Envelope bounds from Coulomb and oscillator tangents

(a) A particle in two dimensions has H = −∇² + V with V = ln(r² + 1)/2 − 1/(r + 1) (ħ²/2m = 1). E(n, ℓ) is the level with n radial nodes and angular momentum ℓ. Enclose E(0, 2), E(1, 0) and E(1, 5).
(b) As in (a), with V = ln(r² + 1)/2 − 8/(r + 1).

Bounds are rounded outwards (lower ones down, upper ones up). Percentage gaps come from the rounded numbers as printed.

(a) Here V′ = r/(r² + 1) + 1/(r + 1)², and
  (r²V′)′ = 2r/(r + 1)³ + r²(r² + 3)/(r² + 1)² ≥ 0
  (V′/r)′ = −(3r + 1)/(r²(r + 1)³) − 2r/(r² + 1)² ≤ 0
So V is convex in −1/r and concave in r². It lies above each tangent A − Z/r, with levels A − Z²/(2n + 2ℓ + 1)², and below each tangent B + ω²r², with levels B + ω(4n + 2ℓ + 2).

E(0, 2). The best Coulomb contact solves r³V′ = 25/2, near r = 3.38. At r = 7/2, Z = r²V′ = 32977/8586 and A = V + rV′ = 3757/4293 + ln(53/4)/2, so E ≥ 3757/4293 + ln(53/4)/2 − (32977/42930)² > 1.57. For the oscillator r³V′ = 18 near 4.04. At r = 4, ω² = V′/(2r) = 117/3400 and B = V − rV′/2 = (1/2) ln 17 − 319/425, so E ≤ (1/2) ln 17 − 319/425 + 6√(117/3400) < 1.78.

E(1, 0). The best Coulomb contact solves r³V′ = 9/2, near r = 2.09. At r = 2, Z = r²V′ = 92/45 and A = V + rV′ = 31/45 + (1/2) ln 5, so E ≥ 31/45 + (1/2) ln 5 − (92/135)² > 1.02. For the oscillator r³V′ = 18 near 4.04. At r = 4, ω² = V′/(2r) = 117/3400 and B = V − rV′/2 = (1/2) ln 17 − 319/425, so E ≤ (1/2) ln 17 − 319/425 + 6√(117/3400) < 1.78.

E(1, 5). The best Coulomb contact solves r³V′ = 169/2, near r = 8.85. At r = 9, Z = r²V′ = 39771/4100 and A = V + rV′ = 4009/4100 + (1/2) ln 82, so E ≥ 4009/4100 + (1/2) ln 82 − (39771/53300)² > 2.62. For the oscillator r³V′ = 128 near 10.9. At r = 11, ω² = V′/(2r) = 853/193248 and B = V − rV′/2 = (1/2) ln 122 − 10847/17568, so E ≤ (1/2) ln 122 − 10847/17568 + 16√(853/193248) < 2.85.

The bounds, and their gap as a share of the state's kinetic energy, are
level | lower | upper | numerical (uncertified) | kinetic energy (uncertified) | gap
E(0, 2) | 1.57 | 1.78 | 1.672 | 0.542 | 39%
E(1, 0) | 1.02 | 1.78 | 1.528 | 0.511 | 149%
E(1, 5) | 2.62 | 2.85 | 2.724 | 0.536 | 43%

(b) Here V′ = r/(r² + 1) + 8/(r + 1)², and
  (r²V′)′ = 16r/(r + 1)³ + r²(r² + 3)/(r² + 1)² ≥ 0
  (V′/r)′ = −8(3r + 1)/(r²(r + 1)³) − 2r/(r² + 1)² ≤ 0
So V is convex in −1/r and concave in r².

E(0, 2). The best Coulomb contact solves r³V′ = 25/2, near r = 2.22. At r = 7/3, Z = r²V′ = 25627/4350 and A = V + rV′ = 181/1450 + ln(58/9)/2, so E ≥ 181/1450 + ln(58/9)/2 − (25627/21750)² > −0.34. For the oscillator r³V′ = 18 near 2.71. At r = 3, ω² = V′/(2r) = 2/15 and B = V − rV′/2 = (1/2) ln 10 − 16/5, so E ≤ (1/2) ln 10 − 16/5 + 6√(2/15) < 0.15.

E(1, 0). The best Coulomb contact solves r³V′ = 9/2, near r = 1.32. At r = 3/2, Z = r²V′ = 2547/650 and A = V + rV′ = ln(13/4)/2 − 191/325, so E ≥ ln(13/4)/2 − 191/325 − (849/650)² > −1.71. For the oscillator r³V′ = 18 near 2.71. At r = 3, ω² = V′/(2r) = 2/15 and B = V − rV′/2 = (1/2) ln 10 − 16/5, so E ≤ (1/2) ln 10 − 16/5 + 6√(2/15) < 0.15.

E(1, 5). The best Coulomb contact solves r³V′ = 169/2, near r = 6.70. At r = 7, Z = r²V′ = 2597/200 and A = V + rV′ = 171/200 + (1/2) ln 50, so E ≥ 171/200 + (1/2) ln 50 − (2597/2600)² > 1.81. For the oscillator r³V′ = 128 near 8.59. At r = 9, ω² = V′/(2r) = 389/36900 and B = V − rV′/2 = (1/2) ln 82 − 6781/4100, so E ≤ (1/2) ln 82 − 6781/4100 + 16√(389/36900) < 2.20.

The bounds, and their gap as a share of the state's kinetic energy, are
level | lower | upper | numerical (uncertified) | kinetic energy (uncertified) | gap
E(0, 2) | −0.34 | 0.15 | −0.145 | 1.23 | 40%
E(1, 0) | −1.71 | 0.15 | −0.541 | 1.18 | 158%
E(1, 5) | 1.81 | 2.20 | 1.943 | 0.914 | 43%